A sum of squares for a Heisenberg magnet on an infinite sawtooth chain

Site i has spin sᵢ and spin vector Sᵢ (ħ = 1). H is the sum of h over all shifts of the site numbers by multiples of 2. Enclose the ground-state energy per cell, e₀, for
  (a) h = 5S₁·S₂ + 5S₁·S₃ + 3S₂·S₃, with all spins 1/2
  (b) h = 5S₁·S₂ + S₁·S₃ + 5S₂·S₃, with all spins 1/2

Bounds are rounded outwards (lower ones down, upper ones up). Percentages come from the rounded numbers as printed.

(a) The aim is to write the energy as a constant plus squares A†A, whose means cannot be negative. Write [i j] for 4Sᵢ·Sⱼ. For spins ½, [i j]² = 3 − 2[i j] and [i j][j k] + [j k][i j] = 2[i k]. H is unchanged by shifts. Average the ground state over them, and write ≃ between operators that then have equal means. Let K = 4h = 5[1 2] + 5[1 3] + 3[2 3], and take
  A₁ = 7 − [1 4] + 2[3 4] + 2[3 5] + 2[4 5]
    A₁² = 88 − 16[1 4] + 28[3 4] + 28[3 5] + 28[4 5] − 4[1 3] − 4[1 4][3 5] − 4[1 5] ≃ 88 − 16[1 4] + 28[1 2] + 24[1 3] + 28[2 3] − 4[1 4][3 5] − 4[1 5]
  A₂ = 10 + 4[1 3] + 4[1 4] + 3[3 4] + 2[3 5]
    A₂² = 235 + 72[1 3] + 72[1 4] + 74[3 4] + 32[3 5] + 16[1 5] + 16[1 4][3 5] + 12[4 5] ≃ 235 + 104[1 3] + 72[1 4] + 74[1 2] + 16[1 5] + 16[1 4][3 5] + 12[2 3]
Let W = 4A₁² + A₂², and compare it with the energy term by term:
operator | coefficient in W | in 40K
[1 2] | 4·28 + 74 = 186 | 200
[1 3] | 4·24 + 104 = 200 | 200
[2 3] | 4·28 + 12 = 124 | 120
[1 4] | 4·(−16) + 72 = 8 | 0
[1 4][3 5] | 4·(−4) + 16 = 0 | 0
[1 5] | 4·(−4) + 16 = 0 | 0
1 | 4·88 + 235 = 587 | 0
So 40K ≃ W − 587 + 14[1 2] − 4[2 3] − 8[1 4]. As ⟨W⟩ ≥ 0 and each bracket is −3 or 1, 4e₀ ≥ (−587 − 42 − 4 − 8)/40 = −16.025.

For an upper bound, take the state, repeated every two sites, with
  the singlet S₁·S₂ = −3/4
A bond between separate factors of the state gives ⟨Sᵢᶻ⟩⟨Sⱼᶻ⟩. This gives ⟨h⟩ = 5·(−3/4) = −15/4 = −3.75.

Hence −4.0063 ≤ e₀ ≤ −3.75, a gap of 6.8% of the trial energy's depth below the spectrum's mean (at 0). A ring of 12 sites gives −3.876 (uncertified).

(b) Average as before. Let K = 4h = 5[1 2] + [1 3] + 5[2 3], and take
  A₁ = 10 + 2[1 2] + [1 3] + 3[2 3] + [3 4] − [3 5]
    A₁² = 148 + 38[1 2] + 30[1 3] + 46[2 3] + 18[3 4] − 22[3 5] + 4[1 2][3 4] − 4[1 2][3 5] + 2[1 4] − 2[1 5] + 6[2 4] − 6[2 5] − 2[4 5] ≃ 148 + 56[1 2] + 8[1 3] + 44[2 3] + 4[1 2][3 4] − 4[1 2][3 5] + 2[1 4] − 2[1 5] + 6[2 4] − 6[2 5]
  A₂ = 2[1 2] − [1 4] − 2[2 4] + [2 5] − 2[3 4] + 2[3 5]
    A₂² = 54 − 4[1 2] − 12[2 4] − 10[1 4] + 4[1 5] − 8[1 2][3 4] + 8[1 2][3 5] − 2[1 4][2 5] + 4[1 3] − 4[1 4][3 5] − 12[4 5] + 12[2 3] − 8[2 4][3 5] − 2[2 5] − 4[2 5][3 4] − 8[3 4] − 8[3 5] ≃ 54 − 12[1 2] − 12[2 4] − 10[1 4] + 4[1 5] − 8[1 2][3 4] + 8[1 2][3 5] − 2[1 4][2 5] − 4[1 3] − 4[1 4][3 5] − 8[2 4][3 5] − 2[2 5] − 4[2 5][3 4]
  A₃ = 4 + [1 4] + 2[2 4] + [2 5] + 2[3 4] + 2[3 5] + 2[4 5]
    A₃² = 70 + 6[1 4] + 12[2 4] + 14[2 5] + 16[3 4] + 16[3 5] + 20[4 5] + 4[1 2] + 2[1 4][2 5] + 4[1 3] + 4[1 4][3 5] + 4[1 5] + 12[2 3] + 8[2 4][3 5] + 4[2 5][3 4] ≃ 70 + 6[1 4] + 12[2 4] + 14[2 5] + 20[1 2] + 20[1 3] + 32[2 3] + 2[1 4][2 5] + 4[1 4][3 5] + 4[1 5] + 8[2 4][3 5] + 4[2 5][3 4]
Let W = 2A₁² + A₂² + A₃²:
operator | in W | in 24K
[1 2] | 2·56 − 12 + 20 = 120 | 120
[1 3] | 2·8 − 4 + 20 = 32 | 24
[2 3] | 2·44 + 32 = 120 | 120
[1 2][3 4] | 2·4 − 8 = 0 | 0
[1 2][3 5] | 2·(−4) + 8 = 0 | 0
[1 4] | 2·2 − 10 + 6 = 0 | 0
[1 5] | 2·(−2) + 4 + 4 = 4 | 0
[2 4] | 2·6 − 12 + 12 = 12 | 0
[2 5] | 2·(−6) − 2 + 14 = 0 | 0
[1 4][2 5] | −2 + 2 = 0 | 0
[1 4][3 5] | −4 + 4 = 0 | 0
[2 4][3 5] | −8 + 8 = 0 | 0
[2 5][3 4] | −4 + 4 = 0 | 0
1 | 2·148 + 54 + 70 = 420 | 0
So 24K ≃ W − 420 − 8[1 3] − 12[2 4] − 4[1 5]. Thus 4e₀ ≥ (−420 − 8 − 12 − 4)/24 = −37/2 = −18.5.

For an upper bound, take the state, repeated every two sites, with
  the singlet S₂·S₃ = −3/4
This gives ⟨h⟩ = 5·(−3/4) = −15/4 = −3.75.

Hence −4.625 ≤ e₀ ≤ −3.75, a gap of 23% of the trial energy's depth below the spectrum's mean (at 0). A ring of 12 sites gives −4.305.